Ground-state bootstrap of a double well coupled to two harmonic modes

On the whole of ℝ³, with ħ = 1, H = ½(p_x² + p_y² + p_z²) + V and
  V = (x² − 1)² + 0.5x + y² + x²y² + 0.5z² + 0.25x²z².
Bound the ground energy E₀ on both sides.

Bounds, including derived ones, are rounded outwards (lower ones down, upper ones up). Widths, growth factors and percentages come from the printed numbers, and keep two significant digits.

Expanded, V = x⁴ + x²y² + 0.25x²z² − 2x² + y² + 0.5z² + 0.5x + 1. The ground state is invariant under z → −z and y → −y. The partial derivatives of V are
  V_x = 4x³ + 2xy² + 0.5xz² − 4x + 0.5
  V_y = 2x²y + 2y
  V_z = 0.5x²z + z
Stationarity, ⟨[H, O]⟩ = 0, gives
  O = xp_x: ⟨p_x²⟩ = 4⟨x⁴⟩ + 2⟨x²y²⟩ + 0.5⟨x²z²⟩ − 4⟨x²⟩ + 0.5⟨x⟩
  O = yp_y: ⟨p_y²⟩ = 2⟨x²y²⟩ + 2⟨y²⟩
  O = zp_z: ⟨p_z²⟩ = 0.5⟨x²z²⟩ + ⟨z²⟩
  O = p_x: 4⟨x³⟩ + 2⟨xy²⟩ + 0.5⟨xz²⟩ − 4⟨x⟩ + 0.5 = 0
So E₀ = ⟨ε⟩, with ε = 3x⁴ + 3x²y² + 0.75x²z² − 4x² + 2y² + z² + 0.75x + 1.

Every state has ⟨O†O⟩ ≥ 0, and the ground state also has ⟨O†[H, O]⟩ ≥ 0, as O cannot lower its energy. For O = ∂_x + W, with a polynomial W, these are ⟨P⟩ ≥ 0 and ⟨N⟩ ≥ 0, where
  P = xV_x + W² − W_x, N = ½V_xx − 2WV_x + 0.5|∇W|², and likewise in the other variables.

From below:
  O = ∂_x + 0.5 + 0.4x − 0.4x²: P₁ = 4.16x⁴ + 2x²y² + 0.5x²z² − 0.32x³ − 4.24x² + 1.7x − 0.15
  O = ∂_y + 1.4y − 0.1xy: P₂ = 2.01x²y² − 0.28xy² + 3.96y² + 0.1x − 1.4
  O = ∂_z + z: P₃ = 0.5x²z² + 2z² − 1
  ε − 0.5P₁ − 0.5P₂ − 0.5P₃ = 0.92x⁴ + 0.995x²y² + 0.25x²z² + 0.16x³ + 0.14xy² − 1.88x² + 0.02y² − 0.15x + 2.275
This equals 1.26 + 0.25x²z² + Σ vᵀGv, where the positive pivots of G's Gaussian elimination show that it is a sum of squares:
  v = (x², x, 1), G = [0.92, 0.08, −0.95; 0.08, 0.02, −0.075; −0.95, −0.075, 1.015], pivots ≈ 0.92, 0.013, 0.030
  v = (xy, y), G = [0.995, 0.07; 0.07, 0.02], pivots ≈ 1.0, 0.015
Hence E₀ ≥ 1.26.

From above:
  O = ∂_x + 3.1x: N₄ = −24.8x⁴ − 12.4x²y² − 3.1x²z² + 30.8x² + y² + 0.25z² − 3.1x + 2.805
  O = ∂_y + 2y: N₅ = −8x²y² + x² − 8y² + 3
  O = ∂_z + 1.2z: N₆ = −1.2x²z² + 0.25x² − 2.4z² + 1.22
  −ε − 0.124N₄ − 0.267N₅ − 0.433N₆ + 0.056V_x = 0.0752x⁴ + 0.6736x²y² + 0.154x²z² + 0.224x³ + 0.112xy² + 0.028xz² − 0.19445x² + 0.012y² + 0.0082z² − 0.5896x − 2.64908
This equals −3.17 + Σ vᵀGv:
  v = (x², x, 1), G = [0.0752, 0.112, −0.19; 0.112, 0.18555, −0.2948; −0.19, −0.2948, 0.52092], pivots ≈ 0.075, 0.019, 0.033
  v = (xy, y), G = [0.6736, 0.056; 0.056, 0.012], pivots ≈ 0.67, 0.0073
  v = (xz, z), G = [0.154, 0.014; 0.014, 0.0082], pivots ≈ 0.15, 0.0069
Hence E₀ ≤ 3.17.

Give weight 1 to x, y and z and weight 2 to each momentum. Both conditions, for all O up to a total weight, and stationarity, for products of two such O, form a semidefinite program in the moments. Its least and greatest ⟨H⟩ bound E₀, and its duals are checked exactly. The width between the bounds is relative to the zero-point energy, E₀ − min V ≈ 2.70.

constraints | free moments | lower | upper | width | seconds
⟨V⟩ with position moments only | 13 | −0.5148 | none | — | 0.05
weight 2, without ⟨O†[H, O]⟩ ≥ 0 | 12 | 1.31 | none | — | 0.07
weight 2 (13 operators) | 17 | 1.31 | 2.88 | 0.58 | 0.1
weight 3 (32 operators) | 44 | 2.154 | 2.35 | 0.073 | 0.3
weight 4 (71 operators) | 84 | 2.18185 | 2.1899 | 0.0030 | 2
weight 5 (140 operators) | 164 | 2.1820142 | 2.182041 | 9.9×10⁻⁶ | 19

Trial states give E₀ ≤ 2.193 (Hartree product) and E₀ ≤ 2.1820165 (24 oscillator states a variable). The bootstrap's upper bound passes the first at weight 4.

With constraints left out at weight 4, each bound's distance from the opposite end of the best interval, [2.1820142, 2.1820165], grows by the factor in brackets:

restriction | lower | upper
no O above weight 2 mixes variables | 2.166 (×96) | 2.249 (×8.5)
no O above weight 2 mixes three variables | 2.18170 (×1.9) | 2.1904 (×1.1)
⟨O†O⟩ only without momenta | 2.02 (×970) | 2.38 (×25)
⟨O†O⟩ only to weight 3 | 2.1745 (×45) | 2.30 (×15)
no O of weight 4 acts on z | 2.18136 (×3.9) | 2.229 (×6.0)

The same constraints bound other means. The further columns are uncertified.

mean of | certified at weight 4 | a loose optimum at weight 2, without ⟨O†[H, O]⟩ ≥ 0 | Hartree product state
x | [−0.440, −0.428] | −0.052 | −0.43
x² | [0.5788, 0.5867] | 1.05 | 0.58
y² | [0.28767, 0.28852] | 0.35 | 0.28
z² | [0.44299, 0.44372] | 0.50 | 0.44
x²y² | [0.1495, 0.1516] | 0.00097 | 0.16
y²z² | [0.12838, 0.12900] | not fixed | 0.12
x²z² | [0.2427, 0.2460] | 0.0014 | 0.25
x⁴ | [0.722, 0.735] | 1.12 | 0.71
p_x² | [0.781, 0.802] | 0.24 | 0.78

O = z + 0.04xz − 0.02x²z has zero mean, ⟨O[H, O]⟩ ≤ 0.4732 and ⟨O²⟩ ≥ 0.4193, so E₁ − E₀ ≤ 1.129 (diagonalization gives 1.126). The variance of x is at least 0.385, so the dipole sum rule makes its polarizability at least 4 × 0.385² ≥ 0.592. A Gaussian with variances 0.31, 0.29 and 0.45, centred at (−0.41, 0, 0), gives E₀ ≤ 2.288, above the best upper bound by 3.9% of the zero-point energy.